Ground-state bootstrap of an anharmonic well in a magnetic field

A spinless particle of unit mass and charge moves in ℝ², with ħ = 1, in a uniform field B = 0.5 across the plane. H = ½(p − A)² + V, with A = ½B(−y, x) and
  V = −3(x² + y²) − 0.1(x² + y²)² − x²y² + 0.1(x² + y²)³ − x.
Bound the ground energy E₀ on both sides.

Bounds, including those on V and trial energies, are rounded outwards (lower ones down, upper ones up). Widths, growth factors and percentages come from the printed numbers, and keep two significant digits.

Expanded,
  H = 0.5p_x² + 0.5p_y² − 0.25xp_y + 0.25yp_x + 0.1x⁶ + 0.3x⁴y² + 0.3x²y⁴ + 0.1y⁶ − 0.1x⁴ − 1.2x²y² − 0.1y⁴ − 2.96875x² − 2.96875y² − x.
Means are averaged over the symmetry y → −y with complex conjugation. The equations of motion are
  i[H, x] = p_x + 0.25y
  i[H, y] = p_y − 0.25x
  i[H, p_x] = 0.25p_y − 0.6x⁵ − 1.2x³y² − 0.6xy⁴ + 0.4x³ + 2.4xy² + 5.9375x + 1
  i[H, p_y] = −0.25p_x − 0.6x⁴y − 1.2x²y³ − 0.6y⁵ + 2.4x²y + 0.4y³ + 5.9375y
and stationarity gives
  O = y: ⟨p_y⟩ − 0.25⟨x⟩ = 0
  O = p_x: (20⟨p_y⟩ − 48⟨x⁵⟩ − 96⟨x³y²⟩ − 48⟨xy⁴⟩ + 32⟨x³⟩ + 192⟨xy²⟩ + 475⟨x⟩ + 80)/80 = 0
  O = xy: ⟨xp_y⟩ + ⟨yp_x⟩ − 0.25⟨x²⟩ + 0.25⟨y²⟩ = 0
  O = xp_x: (80⟨p_x²⟩ + 20⟨xp_y⟩ + 20⟨yp_x⟩ − 48⟨x⁶⟩ − 96⟨x⁴y²⟩ − 48⟨x²y⁴⟩ + 32⟨x⁴⟩ + 192⟨x²y²⟩ + 475⟨x²⟩ + 80⟨x⟩)/80 = 0
  O = yp_y: (80⟨p_y²⟩ − 20⟨xp_y⟩ − 20⟨yp_x⟩ − 48⟨x⁴y²⟩ − 96⟨x²y⁴⟩ − 48⟨y⁶⟩ + 192⟨x²y²⟩ + 32⟨y⁴⟩ + 475⟨y²⟩)/80 = 0
No operator lowers the ground energy, so ⟨O†[H, O]⟩ ≥ 0:
  O = x − iy: −⟨xp_y⟩ + ⟨yp_x⟩ + 0.25⟨x²⟩ + 0.25⟨y²⟩ + 1 ≥ 0
  O = p_x + ip_y: (−20⟨p_x²⟩ − 20⟨p_y²⟩ + 48⟨x⁵p_y⟩ − 48⟨x⁴yp_x⟩ + 96⟨x³y²p_y⟩ − 96⟨x²y³p_x⟩ + 48⟨xy⁴p_y⟩ − 48⟨y⁵p_x⟩ − 32⟨x³p_y⟩ + 192⟨x²yp_x⟩ − 192⟨xy²p_y⟩ + 32⟨y³p_x⟩ − 475⟨xp_y⟩ + 475⟨yp_x⟩ − 80⟨p_y⟩ + 144⟨x⁴⟩ + 288⟨x²y²⟩ + 144⟨y⁴⟩ − 144⟨x²⟩ − 144⟨y²⟩ − 475)/80 ≥ 0
  O = p_x − ip_y: (20⟨p_x²⟩ + 20⟨p_y²⟩ − 48⟨x⁵p_y⟩ + 48⟨x⁴yp_x⟩ − 96⟨x³y²p_y⟩ + 96⟨x²y³p_x⟩ − 48⟨xy⁴p_y⟩ + 48⟨y⁵p_x⟩ + 32⟨x³p_y⟩ − 192⟨x²yp_x⟩ + 192⟨xy²p_y⟩ − 32⟨y³p_x⟩ + 475⟨xp_y⟩ − 475⟨yp_x⟩ + 80⟨p_y⟩ + 144⟨x⁴⟩ + 288⟨x²y²⟩ + 144⟨y⁴⟩ − 144⟨x²⟩ − 144⟨y²⟩ − 475)/80 ≥ 0
  O = p_x − ix: (−160⟨p_x²⟩ + 40⟨xp_y⟩ − 40⟨yp_x⟩ − 96⟨x⁶⟩ − 192⟨x⁴y²⟩ − 96⟨x²y⁴⟩ + 304⟨x⁴⟩ + 672⟨x²y²⟩ + 48⟨y⁴⟩ + 854⟨x²⟩ − 192⟨y²⟩ + 160⟨x⟩ − 395)/160 ≥ 0
  O = p_y − iy: (−160⟨p_y²⟩ + 40⟨xp_y⟩ − 40⟨yp_x⟩ − 96⟨x⁴y²⟩ − 192⟨x²y⁴⟩ − 96⟨y⁶⟩ + 48⟨x⁴⟩ + 672⟨x²y²⟩ + 304⟨y⁴⟩ − 192⟨x²⟩ + 854⟨y²⟩ − 395)/160 ≥ 0
Products of x and p are Weyl-ordered.

The lowest Landau level and V ≥ −13.016, which a sum of squares proves, give E₀ ≥ −12.766.

By themselves, squares O†O with O above weight 3 add nothing, since their leading terms can't cancel. They count in the rows that impose both ⟨O†O⟩ ≥ 0 and ⟨O†[H, O]⟩ ≥ 0. The weights are 1 for x and y and 3 for each momentum. The table has the least and greatest ⟨H⟩ that the constraints allow, for all O up to a weight, from exactly checked semidefinite duals. The width between them is relative to E₀ − min V ≈ 4.29.

constraints | free moments | lower | upper | width | seconds
squares only | 27 | −9.71 | none | — | 0.03
both, weight 3 | 27 | −9.71 | −2.06 | 1.8 | 0.08
both, weight 4 | 48 | −8.91 | −3.49 | 1.3 | 0.3
both, weight 5 | 76 | −8.776 | −5.35 | 0.80 | 1
both, weight 6 | 106 | −8.72635 | −5.79 | 0.68 | 4
both, weight 7 | 148 | −8.725668 | −8.638 | 0.020 | 19
both, weight 8 | 202 | −8.72564580 | −8.7168 | 0.0021 | 74

A trial state with 46 oscillator states a mode gives E₀ ≤ −8.72564553. With constraints left out at weight 6, each bound's distance from the opposite end of the best interval, [−8.72564580, −8.72564553], grows by the factor in brackets:

restriction | lower | upper
momenta appear in no product | −8.93 (×290) | −2.73 (×2.0)
no product of two momenta | −8.7279 (×3.2) | −5.75 (×1.0)
no O above weight 3 mixes variables | −8.783 (×81) | −4.72 (×1.4)
⟨O†[H, O]⟩ ≥ 0 only to weight 5, stationarity kept | −8.72657 (×1.3) | −5.69 (×1.0)
⟨O†O⟩ only to weight 5 | −8.741 (×22) | −5.62 (×1.1)

With ⟨H⟩ at most the trial state's energy, the constraints bound other means, beside uncertified values.

mean of | certified at weight 6 | an optimum with squares only
L = xp_y − yp_x | [0.9429, 0.9456] | 0.98
x² + y² | [4.0756, 4.0802] | 4.30
x | [1.4721, 1.4752] | 0.81
x² − y² | [0.539, 0.555] | 0.17
(x² + y²)² | [18.090, 18.126] | 18.93

The trial states (x + iy)ᵐ exp(−(x² + y²)/4v) have energies
  m = 0: 0.25/v − 5.9375v − 1.8v² + 4.8v³ ≤ −3.131 at v = 0.8
  m = 1: 0.5/v − 0.25 − 11.875v − 5.4v² + 19.2v³ ≤ −4.345 at v = 0.58
  m = 2: 0.75/v − 0.5 − 17.8125v − 10.8v² + 48v³ ≤ −4.678 at v = 0.47
  m = 3: 1/v − 0.75 − 23.75v − 18v² + 96v³ ≤ −4.491 at v = 0.39
At B = 0, weight 6 and a trial state put the ground energy in [−8.73578, −8.73505], so the diamagnetic shift is in [0.009404, 0.010135]. Keeping the zero-field state adds B²⟨x² + y²⟩/8 ≈ 0.127, which is 1200% above the shift's upper bound. In other fields, at weight 6:

B | E₀ | ⟨xp_y − yp_x⟩
0.25 | [−8.8, −5.8] | [0.21, 0.63]
0.75 | [−8.8, −5.7] | [1.02, 1.52]
1 | [−8.7, −5.7] | [1.43, 1.98]